Handy–Bessis bounds for a symmetric top in the potential 25 cos θ + 4 cos⁶θ, with M = 3 and K = −2

A symmetric top, whose axis is at an angle θ to a field, has H = J² + V with V = 25 cos θ + 4 cos⁶θ. Energies are in units of the rotational constant B, and leave out the constant (A − B)K². The angular momentum is M = 3 about the field and K = −2 about the axis, and J is not truncated. Bound the lowest level of this sector, E₀.

Bounds, including derived ones, are rounded outwards (lower ones down, upper ones up). Widths and widening factors come from the printed numbers.

Let z = cos θ, with a prime for d/dz. The lowest state has no node, so μₜ = ∫zᵗ Gψ dz, with G = (1 − z)^(5/2) (1 + z)^(1/2), are the moments of a positive measure. For a test function Gh, (H − E)Gh = GR with
  R = (z² − 1)h″ + (8z + 4)h′ + (4z⁶ + 25z + 12 − E)h.
At E = E₀, ∫GRψ dz = 0. Taking h = zᵗ gives
  4μₜ₊₆ + 25μₜ₊₁ + [(t + 3)(t + 4) − E]μₜ + 4tμₜ₋₁ − t(t − 1)μₜ₋₂ = 0
With μ₀ = 1, in terms of E, μ₁, μ₂, μ₃ and μ₄,
  μ₆ = −3 + 0.25E − 6.25μ₁
  μ₇ = −1 − 5μ₁ + 0.25Eμ₁ − 6.25μ₂
  μ₈ = 0.5 − 2μ₁ − 7.5μ₂ + 0.25Eμ₂ − 6.25μ₃
  μ₉ = 1.5μ₁ − 3μ₂ − 10.5μ₃ + 0.25Eμ₃ − 6.25μ₄

Their Hankel matrix must be positive, also when weighted by 1 − z². For instance,
  μ₄μ₆ − μ₅² = −3μ₄ + 0.25Eμ₄ − 6.25μ₁μ₄ − μ₅² ≥ 0
  μ₆μ₈ − μ₇² = (−40 + 2E − 114μ₁ + 160μ₂ − 42Eμ₂ + E²μ₂ + 300μ₃ − 25Eμ₃ − 200μ₁² + 40Eμ₁² − E²μ₁² − 250μ₁μ₂ + 25Eμ₁μ₂ + 625μ₁μ₃ − 625μ₂²)/16 ≥ 0
Where that fails, some h has R > 0, which the integral above forbids at E₀. At E = −3.6,
  h = z² + 0.27
  h′ = 2z
  h″ = 2
  R = 4z⁸ + 1.08z⁶ + 25z³ + 33.6z² + 14.75z + 2.212
R is positive for −1 < z < 1, with minimum 0.070 at z ≈ −0.808. As h > 0 too, the local energy E + R/h exceeds E, and E₀ > −3.6 (Barta).
At E = −2,
  h = −z² + 1.3z
  h′ = −2z + 1.3
  h″ = −2
  R = −4z⁸ + 5.2z⁷ − 25z³ + 0.5z² + 20.6z + 7.2
R is positive for −1 < z < 1, with minimum 0.058 at z ≈ −0.533. Here h changes sign at z = 0. Kept only where h < 0, so that hR < 0, the test function is a trial state of energy below E, so E₀ < −2.
At E = −3,
  h = z⁴ + 2.3z³ + 1.1z − 0.28
  h′ = 4z³ + 6.9z² + 1.1
  h″ = 12z² + 13.8z
  R = 4z¹⁰ + 9.2z⁹ + 4.4z⁷ − 1.12z⁶ + 25z⁵ + 116.5z⁴ + 119.5z³ + 43.1z² + 4.5z + 0.2
R is positive for −1 < z < 1, with minimum 0.058 at z ≈ −0.0716. Here h changes sign at z ≈ 0.227, so E₀ < −3.
The table has the best bounds found as more moments are used, each with an exactly checked h. Diagonalization guides the search for E. The interval's width is relative to the first excitation energy in this sector, E₁ − E₀ ≈ 13.9.

moments up to | matrix size | E₀ | width | seconds
z⁶ | 4 | [−9.1, 41.2] | 3.6 | 0.03
z⁸ | 5 | [−3.49, −2.1] | 0.10 | 0.03
z¹⁰ | 6 | [−3.42, −3.08] | 0.024 | 0.03
z¹² | 7 | [−3.274, −3.249] | 0.0018 | 0.04
z¹⁴ | 8 | [−3.2593, −3.25813] | 8.4×10⁻⁵ | 0.05
z¹⁶ | 9 | [−3.25867, −3.25847] | 1.4×10⁻⁵ | 0.06
z²⁰ | 11 | [−3.2585806, −3.2585800] | 4.3×10⁻⁸ | 0.1

With moments up to z⁸: leaving out the matrix weighted by 1 − z² widens the interval to [−3.49, 4.0], by a factor of 5.4.

Perturbation theory about the free top multiplies its lowest state by 1 + h₁ + h₂ + …, with
  h₁ = (−156635z − 2800z² + 1920z³ − 2280z⁴ + 1056z⁵ − 2640z⁶)/51480
Its partial sums, of the terms as rounded, compare with the best bounds on E₀ as follows.

order | energy term | sum | (sum − nearer bound)/(E₁ − E₀)
0 and 1 | −53/858 ≈ −0.0618 | −0.0618 | 0.23
2 | ≈ −5.6769 | −5.7387 | −0.18
3 | ≈ 3.9765 | −1.7622 | 0.11
4 | ≈ −1.5836 | −3.3458 | −0.0063
5 | ≈ −1.2030 | −4.5488 | −0.093
6 | ≈ 3.1012 | −1.4476 | 0.13

Let E* be the lowest level for M = 4. With test functions (1 − z)³ (1 + z) h,
  R = (z² − 1)h″ + (10z + 4)h′ + (4z⁶ + 25z + 20 − E)h
  4μₜ₊₆ + 25μₜ₊₁ + [(t + 4)(t + 5) − E]μₜ + 4tμₜ₋₁ − t(t − 1)μₜ₋₂ = 0
  μ₆ = −5 + 0.25E − 6.25μ₁
  μ₇ = −1 − 7.5μ₁ + 0.25Eμ₁ − 6.25μ₂
  μ₈ = 0.5 − 2μ₁ − 10.5μ₂ + 0.25Eμ₂ − 6.25μ₃
At E = 6.7,
  h = z² − 0.2z + 0.32
  h′ = 2z − 0.2
  h″ = 2
  R = 4z⁸ − 0.8z⁷ + 1.28z⁶ + 25z³ + 30.3z² + 11.34z + 1.456
R is positive for −1 < z < 1, with minimum 0.11 at z ≈ −0.293. Also h > 0, so E* > 6.7.
At E = 7.4,
  h = z⁴ + 2.3z³ + 1.4z − 0.4
  h′ = 4z³ + 6.9z² + 1.4
  h″ = 12z² + 13.8z
  R = 4z¹⁰ + 9.2z⁹ + 5.6z⁷ − 1.6z⁶ + 25z⁵ + 122.1z⁴ + 127.78z³ + 50.6z² + 7.84z + 0.56
R is positive for −1 < z < 1, with minimum 0.043 at z ≈ −0.572. Here h changes sign at z ≈ 0.255, so E* < 7.4.
Moments up to z²⁰ put E* in [7.1567399, 7.1567403], and E* − E₀ in [10.4153199, 10.4153209].